Free energy of the spin-½ XY antiferromagnet on the hexagonal diamond lattice with two types of bond at T = 2

The infinite hexagonal diamond lattice has sites A, B, C and D in each cell (x,y,z). With a bare letter meaning cell 0, the bonds of type 1 are the translates of A–B, A–B(−1,0,0), A–B(0,−1,0), C–D, C–D(1,0,0) and C–D(0,1,0); those of type 2 are the translates of A–D(0,0,−1) and B–C. Each site has Pauli matrices X, Y, Z, and H is the sum of XᵢXⱼ + YᵢYⱼ over bonds of type 1 and (1/2) XᵢXⱼ + (1/2) YᵢYⱼ over bonds of type 2. Bound f = −T ln tr e^(−H/T) per site.

Bounds are rounded outwards (lower ones down, upper ones up). Gaps and their scale Δ come from the printed numbers, and Δ is rounded up.

Cover the lattice with copies of a tile of N sites. The product of their Gibbs states gives Nf ≤ −T ln tr e^(−H_tile/T) + ⟨cut bonds⟩ (Gibbs–Bogoliubov). For a lower bound, put bonds related by H's symmetries in one class, and divide each coupling in the tile by the share of its class that the tiles keep. H is then the mean of that tiling's symmetric images, and as f is concave in H, Nf is at least the scaled tile's free energy.

The tile 1 = A, 2 = B, 3 = C, 4 = D has these levels, with Sᶻ = ΣZᵢ/2.
Sᶻ = 0: on ↑↑↓↓, ↑↓↑↓, ↑↓↓↑, ↓↑↑↓, ↓↑↓↑, ↓↓↑↑, [0, 1, 0, 0, 0, 0; 1, 0, 2, 2, 0, 0; 0, 2, 0, 0, 2, 0; 0, 2, 0, 0, 2, 0; 0, 0, 2, 2, 0, 1; 0, 0, 0, 0, 1, 0] gives −√17, −1, 0 (×2), 1, √17
Sᶻ = ±1: on ↑↑↑↓, ↑↑↓↑, ↑↓↑↑, ↓↑↑↑, [0, 2, 0, 0; 2, 0, 1, 0; 0, 1, 0, 2; 0, 0, 2, 0] gives (−1 − √17)/2, (1 − √17)/2, (−1 + √17)/2, (1 + √17)/2
Sᶻ = ±2: 0
The trace is e^(2.06) + 2e^(1.28) + 2e^(0.78) + e^(1/2) + 4 + … ≈ 27.28, and the cut bonds average zero, so f ≤ −1.6530. Scaling 1–2, 3–4 by 3 and 2–3 by 2 makes the trace e^(6.08276) + 2e^(3.5414) + 2e^(2.5414) + e^(1) + 4 + … ≈ 540.0, so f ≥ −3.1458.

These are the bounds from the tiles found to keep the most squared coupling, with times that leave out that search.
N | bonds kept | f ≥ | f ≤ | time
4 | 3 of 8 | −3.1458 | −1.6530 | 0.02 s
8 | 8 of 16 | −2.6108 | −1.7561 | 0.04 s
12 | 15 of 24 | −2.4118 | −1.8651 | 3 s

Now order the sites by z, then y, then x, then letter. Give each a shield, a few earlier sites, and let h be its bonds to earlier sites. By strong subadditivity, f is at least the mean over sites of ⟨h⟩ − T[S(site and shield) − S(shield)]. Each term alone is at least −T ln λmax(R), where R is e^(−h/T) traced over the site.
A has the earlier neighbours B(−1,0,0), B(0,−1,0), D(0,0,−1), and R has eigenvalues 2.128 (×2), 2.863 (×2), 3.352 (×2), 5.071 (×2). Its shield then grows by B(1,−1,0), D(0,1,−1).
B has the earlier neighbour A, and R = 2.543. Its shield then grows by B(1,−1,0), D(0,1,−1), D(1,0,−1), C(−1,0,0).
C has the earlier neighbour B, and R = 2.128. Its shield then grows by C(−1,0,0), C(1,−1,0), C(0,−1,0), C(2,−1,0).
D has the earlier neighbours C, C(−1,0,0), C(0,−1,0), and R has eigenvalues 2.543 (×4), 3.915 (×2), 6.677 (×2). Its shield then grows by D(−1,0,0), D(1,−1,0).
So −(1/2) ln(5.071 × 2.543 × 2.128 × 6.677) gives f ≥ −2.61. The Markov entropy decomposition instead minimizes that mean over density matrices that agree wherever their images under H's symmetries overlap, with shields grown to k sites. Its gap to the best tiling's f ≤ −1.8651 is given relative to Δ = 0.797, the most that the best lower bound lets f lie below −T ln 2.
k | unknown averages | f ≥ | gap/Δ | time
1 | 21 | −2.4413 | 72% | 0.4 s
2 | 25 | −2.3066 | 55% | 0.3 s
3 | 51 | −2.2710 | 51% | 0.5 s
4 | 215 | −2.2170 | 44% | 2 s
5 | 974 | −2.1823 | 40% | 11 s

These are some uncertified averages in the density matrices that attain those bounds, with a dash where none of them holds the sites.
average | k = 1 | k = 2 | k = 5
⟨XX⟩ on A, B | −0.537 | −0.502 | −0.465
⟨XX⟩ on A, D(0,0,−1) | −0.375 | −0.423 | −0.347
⟨XX⟩ on B(−1,0,0), B(0,−1,0) | 0.558 | 0.406 | 0.305
⟨XX⟩ on B(−1,0,0), D(0,0,−1) | 0.451 | 0.496 | 0.300
⟨XX⟩ on A, B(1,−1,0) | – | −0.554 | −0.287
⟨XX⟩ on B, C(−1,0,0) | – | −0.584 | −0.318

With translations as the only lattice symmetry, k = 4 gives −2.2297. For comparison, the high-temperature series −T ln 2 − (13/8)T⁻¹ + (289/192)T⁻³ is no bound. It is set beside the bounds on f here.
T | k = 4 ≥ | tiles ≤ | series
8 | −5.750 | −5.676 | −5.745
4 | −3.188 | −3.029 | −3.155
2 | −2.217 | −1.865 | −2.011
1 | −2.068 | −1.486 | −0.813
1/2 | −2.094 | −1.409 | 8.445